Free energy of a spin-1 Heisenberg cluster of seven sites

Quantum spins a, b, c, d, e, f, g of size 1 have H = ΣJ S·S′ = a·b + a·f + a·g + b·c + c·d + d·e + e·f − 2 c·e. With ħ and Boltzmann's constant 1, bound F = −T ln Z at T = 3.

Bounds are rounded outwards (lower ones down, upper ones up), and the gaps between them come from the printed numbers.

There are 3⁷ = 2187 states. With X = S(S + 1) = 2, the means mₙ of Hⁿ over them are m₁ = 0, m₂ = ΣJ²XX′/3 = (7×2² + 4×2²)/3 = 44/3 and, with one triangle, cde, m₃ = (2/3)ΣΠ(JX) − ΣJ³XX′/6 = (2/3)(−16) − (−4)/6 = −10. Exact integer traces give the next ones as 1624/3, −31670/27, 263752/9, −3327590/27.

Adding angular momenta, a·(b + f + g) ≥ −4, c·(b + d) ≥ −3, −2 c·e ≥ −2 and e·(d + f) ≥ −3, so H ≥ −12. Likewise a·(b + f + g) ≤ 3, c·(b + d) ≤ 2, −2 c·e ≤ 4 and e·(d + f) ≤ 2, so H ≤ 11.

Z/2187 is the mean over the spectrum of φ(x) = exp(−(1/3)x), whose derivatives alternate in sign. A Gauss, Radau or Lobatto rule replaces the spectrum by a few weighted nodes with the same first K moments. It fixes none, one or both of those two ends as nodes, and the others are the roots of an orthogonal polynomial. By Hermite's remainder it overestimates Z if it has a node at −12, and otherwise underestimates it.
K = 2: Radau gives (11/119) φ(−12) + (108/119) φ(11/9) ≈ 5.047 + 0.604, so F ≥ −28.267.
   Radau gives (33/37) φ(−4/3) + (4/37) φ(11) ≈ 1.3910 + 0.0028, so F ≤ −24.066.
K = 3: Lobatto gives 0.0517264 φ(−12) + 0.88863 φ(−7/176) + 0.059642 φ(11) ≈ 2.8242 + 0.9005 + 0.0015, so F ≥ −27.018.
   Gauss, from the roots of 66x² + 45x − 968, gives 0.45567 φ(−4.1858) + 0.54433 φ(3.5039) ≈ 1.839 + 0.169, so F ≤ −25.162.
K = 4: Radau, from the roots of 3998x² − 5898x − 48097, gives 0.017614 φ(−12) + 0.5636 φ(−2.808) + 0.4188 φ(4.284) ≈ 0.962 + 1.437 + 0.100, so F ≥ −25.819.
   Radau, from the roots of 7513x² + 20933x − 89110, gives 0.33595 φ(−5.1082) + 0.6440 φ(2.322) + 0.02007 φ(11) ≈ 1.8440 + 0.2970 + 0.0005, so F ≤ −25.355.
K = 5: Lobatto, from the roots of x² + 0.450346x − 11.9537, gives 0.0114111 φ(−12) + 0.45486 φ(−3.6899) + 0.522603 φ(3.2396) + 0.0111216 φ(11) ≈ 0.623 + 1.556 + 0.177 + 0.0003, so F ≥ −25.643.
   Gauss, from the roots of x³ + 2.0576x² − 35.506x − 20.178, gives 0.1537 φ(−6.826) + 0.5879 φ(−0.5553) + 0.2584 φ(5.324) ≈ 1.496 + 0.707 + 0.044, so F ≤ −25.499.
K = 6: Radau, from the roots of x³ − 0.8536779x² − 31.21136x + 14.84531, gives 0.0052515 φ(−12) + 0.2460075 φ(−5.415655) + 0.55315 φ(0.47291) + 0.1956 φ(5.796) ≈ 0.28672 + 1.49605 + 0.47248 + 0.02833, so F ≥ −25.549.
   Radau, from the roots of x³ + 4.45750x² − 28.8195x − 48.6428, gives 0.10907 φ(−7.4496) + 0.5383 φ(−1.465) + 0.3482 φ(4.457) + 0.004475 φ(11) ≈ 1.3066 + 0.8772 + 0.0788 + 0.0001, so F ≤ −25.520.

Twenty traces took 4 s. Gaps are relative to −T ln 2187 − F, which is 2.46 at the last row's midpoint, and K = 11 is skipped.
K | F ≥ | F ≤ | gap
6 | −25.549 | −25.520 | 1.2%
7 | −25.5386 | −25.5321 | 0.26%
8 | −25.5345 | −25.5333 | 0.049%
9 | −25.53410 | −25.53390 | 0.0081%
10 | −25.533971 | −25.533944 | 0.0011%
12 | −25.53396003 | −25.53395957 | 1.9×10⁻⁵%
For the lower bound at K = 6, the bond-by-bond floor −16 gives −25.569, and the floor −11.41 from a certified diagonalization gives −25.546.

The susceptibility has χT = tr M²e^(−H/T)/Z, with M = ΣSᶻ. The same rules bound that trace, on the spectrum weighted by M², and it is divided by the opposite bound on Z. The mean of M² over all states is ΣX/3 = 14/3, that of M²H is (2/9)ΣJXX′ = 40/9, and higher powers of H give 572/9, 3460/27, 168932/81, 1052660/243. With K = 12:
T | F ≥ | F ≤ | χT ≥ | χT ≤
12 | −92.904 | −92.903 | 4.281 | 4.282
6 | −47.390 | −47.389 | 3.878 | 3.879
3 | −25.534 | −25.533 | 3.097 | 3.098
3/2 | −16.040 | −16.038 | 1.971 | 1.973
3/4 | −12.80 | −12.73 | 1.02 | 1.28